Solvable potentials from below for a sextic single well

(a) A particle on the line has H = −d²/dx² + V with V = 9x⁶ + x³/4 + x² (ħ²/2m = 1). E₀ < E₁ < … are its levels. Bound the first levels from below, each by its own solvable potential, and enclose the spacing E₁ − E₀.
(b) As in (a), with V = 9x⁶ + 2x³ + x².

Bounds are rounded outwards (lower ones down, upper ones up). Percentages and bounds on E₁ − E₀ come from the rounded numbers as printed.

(a) By the min–max principle, V ≥ V₀ + C everywhere puts each level at least C above the matching level of V₀. The best V₀ can differ for each n.

Level n = 0. The harmonic potential V₀ = 9x²/4 has levels eₙ = (3/2)(2n + 1). Since
  V − V₀ + 17/64 = 9x⁶ + x³/4 − 5x²/4 + 17/64 = (x + 1/2)²[(x − 1/2)²(9x² + 17/4) + x²/4] + x²/4 ≥ 0
min–max gives E₀ ≥ 3/2 − 17/64 = 79/64.

Level n = 1. The harmonic potential V₀ = 25x²/4 has levels eₙ = (5/2)(2n + 1). Since
  V − V₀ + 7/4 = 9x⁶ + x³/4 − 21x²/4 + 7/4 = (x − 2/3)²[9x²(x + 2/3)² + 8(x + 131/192)² + 3365/46592] + (16/91)(x + 43/72)² ≥ 0
min–max gives E₁ ≥ 15/2 − 7/4 = 23/4.

Level n = 2. The harmonic potential V₀ = 225x²/16 has levels eₙ = (15/4)(2n + 1). Since
  V − V₀ + 25/4 = 9x⁶ + x³/4 − 209x²/16 + 25/4 = (x − 5/6)²[9x²(x + 5/6)² + (25/2)(x + 253/300)² + 61/4200] + (169/1120)(x + 155/234)² ≥ 0
min–max gives E₂ ≥ 75/4 − 25/4 = 25/2.

Upper bounds. The eigenvalues of H on any two-dimensional subspace, its Ritz values, lie above E₀ and E₁ in turn. Take φ = e^(−2x²) and the orthogonal χ = xφ. Matrix elements are taken as (g, Hh) = ∫(g′h′ + Vgh). Averaging over the normalized φ², x is Gaussian with mean 0 and variance 1/8, so ⟨x⟩ = 0, ⟨x²⟩ = 1/8, ⟨x³⟩ = 0, ⟨x⁴⟩ = 3/64, ⟨x⁵⟩ = 0, ⟨x⁶⟩ = 15/512, ⟨x⁷⟩ = 0 and ⟨x⁸⟩ = 105/4096. Then
  (φ, Hφ) = ⟨9x⁶ + x³/4 + 17x²⟩ = 135/512 + 17/8 = 1223/512
  (φ, Hχ) = ⟨9x⁷ + x⁴/4 + 17x³ − 4x⟩ = 3/256
  (χ, Hχ) = ⟨9x⁸ + x⁵/4 + 17x⁴ − 8x² + 1⟩ = 945/4096 + 51/64 − 1 + 1 = 4209/4096
  ‖χ‖² = ⟨x²⟩ = 1/8
The Ritz values solve (E − 1223/512)(E − 4209/512) = 9/8192, so E₀ ≤ 679/128 − √((1493/512)² + 9/8192) < 2.4 and E₁ ≤ 679/128 + √((1493/512)² + 9/8192) < 8.3.

So 1.2 ≤ E₀ ≤ 2.4 and 5.7 ≤ E₁ ≤ 8.3, which gives 3.3 ≤ E₁ − E₀ ≤ 7.1. Numerically (not certified) the levels are 2.16, 7.92 and 16.23, so the lower bounds 1.2, 5.7 and 12.5 miss by 17%, 39% and 65% of the first spacing.

(b) Level n = 0. The harmonic potential V₀ = 49x²/16 + 49x/64 has levels eₙ = (7/4)(2n + 1) − 49/1024. Since
  V − V₀ + 5/8 = 9x⁶ + 2x³ − 33x²/16 − 49x/64 + 5/8 = (x − 1/2)²[9x²(x + 1/2)² + (9/2)(x + 13/18)² + 733/5760] + (529/1920)(x + 7/46)² ≥ 0
min–max gives E₀ ≥ 1743/1024 − 5/8 = 1103/1024.

Level n = 1. The harmonic potential V₀ = 121x²/16 + 363x/320 has levels eₙ = (11/4)(2n + 1) − 1089/25600. Since
  V − V₀ + 5/2 = 9x⁶ + 2x³ − 105x²/16 − 363x/320 + 5/2 = (x − 2/3)²[9(x² + 2x/3 − 1/16)² + (73/8)(x + 161/219)² + 593/56064] + (1/64)(x − 367/90)² + 4837/172800 ≥ 0
min–max gives E₁ ≥ 210111/25600 − 5/2 = 146111/25600.

Level n = 2. The harmonic potential V₀ = 49x²/4 + 49x/40 has levels eₙ = (7/2)(2n + 1) − 49/1600. Since
  V − V₀ + 79/16 = 9x⁶ + 2x³ − 45x²/4 − 49x/40 + 79/16 = (x + 5/6)²[9x²(x − 5/6)² + (25/2)(x − 113/150)² + 23/1560] + (49/5200)(x + 20/63)² ≥ 0
min–max gives E₂ ≥ 27951/1600 − 79/16 = 20051/1600.

Upper bounds. Take φ = e^(−2x²) and the orthogonal χ = xφ. Averaging over the normalized φ², x is Gaussian with mean 0 and variance 1/8, so ⟨x⟩ = 0, ⟨x²⟩ = 1/8, ⟨x³⟩ = 0, ⟨x⁴⟩ = 3/64, ⟨x⁵⟩ = 0, ⟨x⁶⟩ = 15/512, ⟨x⁷⟩ = 0 and ⟨x⁸⟩ = 105/4096. Then
  (φ, Hφ) = ⟨9x⁶ + 2x³ + 17x²⟩ = 135/512 + 17/8 = 1223/512
  (φ, Hχ) = ⟨9x⁷ + 2x⁴ + 17x³ − 4x⟩ = 3/32
  (χ, Hχ) = ⟨9x⁸ + 2x⁵ + 17x⁴ − 8x² + 1⟩ = 945/4096 + 51/64 − 1 + 1 = 4209/4096
  ‖χ‖² = ⟨x²⟩ = 1/8
The Ritz values solve (E − 1223/512)(E − 4209/512) = 9/128, so E₀ ≤ 679/128 − √((1493/512)² + 9/128) < 2.4 and E₁ ≤ 679/128 + √((1493/512)² + 9/128) < 8.3.

So 1.0 ≤ E₀ ≤ 2.4 and 5.7 ≤ E₁ ≤ 8.3, which gives 3.3 ≤ E₁ − E₀ ≤ 7.3. Numerically (not certified) the levels are 2.13, 7.88 and 16.20, so the lower bounds 1.0, 5.7 and 12.5 miss by 20%, 38% and 64% of the first spacing.